Lowest level of a polyomino of 17 squares with hard, free and attractive walls

· · · A · ·
· B C D E ·
· F G H · ·
I J K L M N
· O P Q · ·

In the union of these 17 unit squares, a particle has the energy ∫|∇ψ|² + ∮αψ², so that ∂ψ/∂n + αψ = 0 on the boundary. Here α = −1 along the right of H and the top of E; α = 0 (free, or Neumann) along the left of O, the bottom of OPQ and the top of BC; and α = ∞ (hard, ψ = 0) on every other wall. Bound the lowest eigenvalue λ, in the continuum, and decide its sign. How does λ respond to a change of one wall?

Bounds are rounded outwards (lower ones down, upper ones up). Gaps come from the printed numbers.

Along a straight run of squares, the energy per unit probability is at least the lowest level of an interval with the same length and end coefficients.

direction | runs | length | α at the ends | level ≥
along x | A | 1 | ∞, ∞ | 9.869
along x | BCDE | 4 | ∞, ∞ | 0.616
along x | FGH | 3 | −1, ∞ | −0.990
along x | IJKLMN | 6 | ∞, ∞ | 0.274
along x | OPQ | 3 | 0, ∞ | 0.274
along y | ADHLQ | 5 | 0, ∞ | 0.098
along y | BFJO, CGKP | 4 | 0, 0 | 0
along y | E | 1 | −1, ∞ | 0
along y | I, M, N | 1 | ∞, ∞ | 9.869

No square's two runs are cheaper than F's, so slicing gives λ ≥ −0.99.

From above, try a piecewise bilinear ψ with these corner values:

 ·  ·  ·  0  0  ·  ·
 ·  0  4  0  0  0  ·
 ·  0  5  5  0  0  ·
 0  0  8  8  0  0  0
 0  0 13 11  0  0  0
 · 15 15 12  0  ·  ·

Summed over A to Q, ∫|∇ψ|² = (0 + 124 + 94 + 100 + 0 + 276 + 54 + 276 + 0 + 724 + 106 + 564 + 0 + 0 + 856 + 52 + 796)/6 = 2011/3 and ∫ψ² = (0 + 244 + 484 + 100 + 0 + 516 + 1548 + 516 + 0 + 1348 + 3652 + 1092 + 0 + 0 + 4546 + 5878 + 1588)/36 = 5378/9. The integral of ψ² is 0 where α = −1. So λ ≤ 6033/5378 ≤ 1.122.

Hersch's method gives each shared edge its own number p, and adds p∫ψ² over that edge to the energy on one side and −p∫ψ² on the other, which changes nothing in total. Each square then separates into intervals with these Robin coefficients at their ends (α at walls), and λ is at least the lowest square's level. The table gives each interval's two coefficients and its ground state, with rounded constants and coordinates measured within the square, and adds up the exact levels, each rounded down.

square | x ends: ground state | y ends: ground state | level ≥
A | (∞, ∞): sin(πx) | (−3.1, ∞): sinh(3.09(1−y)) | 9.869 − 9.531 = 0.338
B | (∞, −0.8): sin(0.759x) | (−0.1, 0): cosh(0.322(1−y)) | 0.576 − 0.104 = 0.472
C | (0.8, −0.1): cos(0.707x − 0.85) | (−0.1, 0): cosh(0.322(1−y)) | 0.499 − 0.104 = 0.395
D | (0.1, 0.8): cos(0.863x − 0.12) | (−0.9, 3.1): sinh(0.586(1−y) + 0.19) | 0.744 − 0.344 = 0.400
E | (−0.8, ∞): sin(0.759(1−x)) | (∞, −1): y | 0.576
F | (∞, −0.8): sin(0.759x) | (−0.3, 0.1): cosh(0.496(1−y) + 0.20) | 0.576 − 0.247 = 0.329
G | (0.8, −0.2): cos(0.604x − 0.92) | (−0.1, 0.1): exp(−0.1y) | 0.365 − 0.010 = 0.355
H | (0.2, −1): cosh(1.15x + 0.18) | (1.1, 0.9): cos(1.30y − 0.70) | −1.326 + 1.701 = 0.375
I | (∞, −3.1): sinh(3.09x) | (∞, ∞): sin(πy) | −9.531 + 9.869 = 0.338
J | (3.1, −0.3): sin(0.968x + 0.30) | (−0.6, 0.3): cosh(0.729(1−y) + 0.44) | 0.936 − 0.532 = 0.404
K | (0.3, −0.2): sin(0.197x + 0.58) | (0.2, 0.1): cos(0.539y − 0.36) | 0.038 + 0.290 = 0.328
L | (0.2, 3): sin(1.31(1−x) + 0.41) | (0.6, −1.1): cosh(1.17y + 0.57) | 1.717 − 1.370 = 0.347
M | (−3, 3.1): sinh(3.00(1−x) + 2.1) | (∞, ∞): sin(πy) | −8.999 + 9.869 = 0.870
N | (−3.1, ∞): sinh(3.09(1−x)) | (∞, ∞): sin(πy) | −9.531 + 9.869 = 0.338
O | (0, −0.1): cosh(0.322x) | (0, 0.6): cos(0.705y) | −0.104 + 0.497 = 0.393
P | (0.1, 0.6): cos(0.782x − 0.13) | (0, −0.2): cosh(0.463y) | 0.611 − 0.215 = 0.396
Q | (−0.6, ∞): sin(1.05(1−x)) | (0, −0.6): cosh(0.861y) | 1.108 − 0.742 = 0.366

Hence λ ≥ 0.328, set by K. Subdividing tightens this. Each row below uses the optimal p on its grid for the lower bound, and Rayleigh–Ritz with piecewise biquadratic functions for the upper one. The best trial state's kinetic energy is 0.826. Graded parts grow as 1:3:5:… from both ends.

parts per side | numbers p | functions | lower | upper | gap/kinetic energy | time
1 | 22 | 57 | 0.382 | 0.847 | 56% | 9 ms
2 equal | 112 | 253 | 0.523 | 0.807 | 34% | 20 ms
4 graded | 496 | 1053 | 0.640 | 0.761 | 15% | 70 ms
8 graded | 2080 | 4285 | 0.690 | 0.741 | 6.2% | 0.3 s
16 graded | 8512 | 17277 | 0.712 | 0.734 | 2.7% | 1.3 s

The attraction is too weak to pull λ below zero, which the printed certificate is the first to prove.

With a single wall changed, the same two methods give these enclosures of λ, for seven of the 18 walls.

wall | α | lower | upper
right of H | −1 → 0 | 0.760 | 0.781
top of E | −1 → 0 | 0.707 | 0.737
top of BC | 0 → ∞ | 0.753 | 0.780
left of O | 0 → ∞ | 0.863 | 0.901
bottom of OPQ | 0 → ∞ | 0.984 | 1.038
right of N | ∞ → 0 | 0.705 | 0.736
bottom of MN | ∞ → 0 | 0.693 | 0.726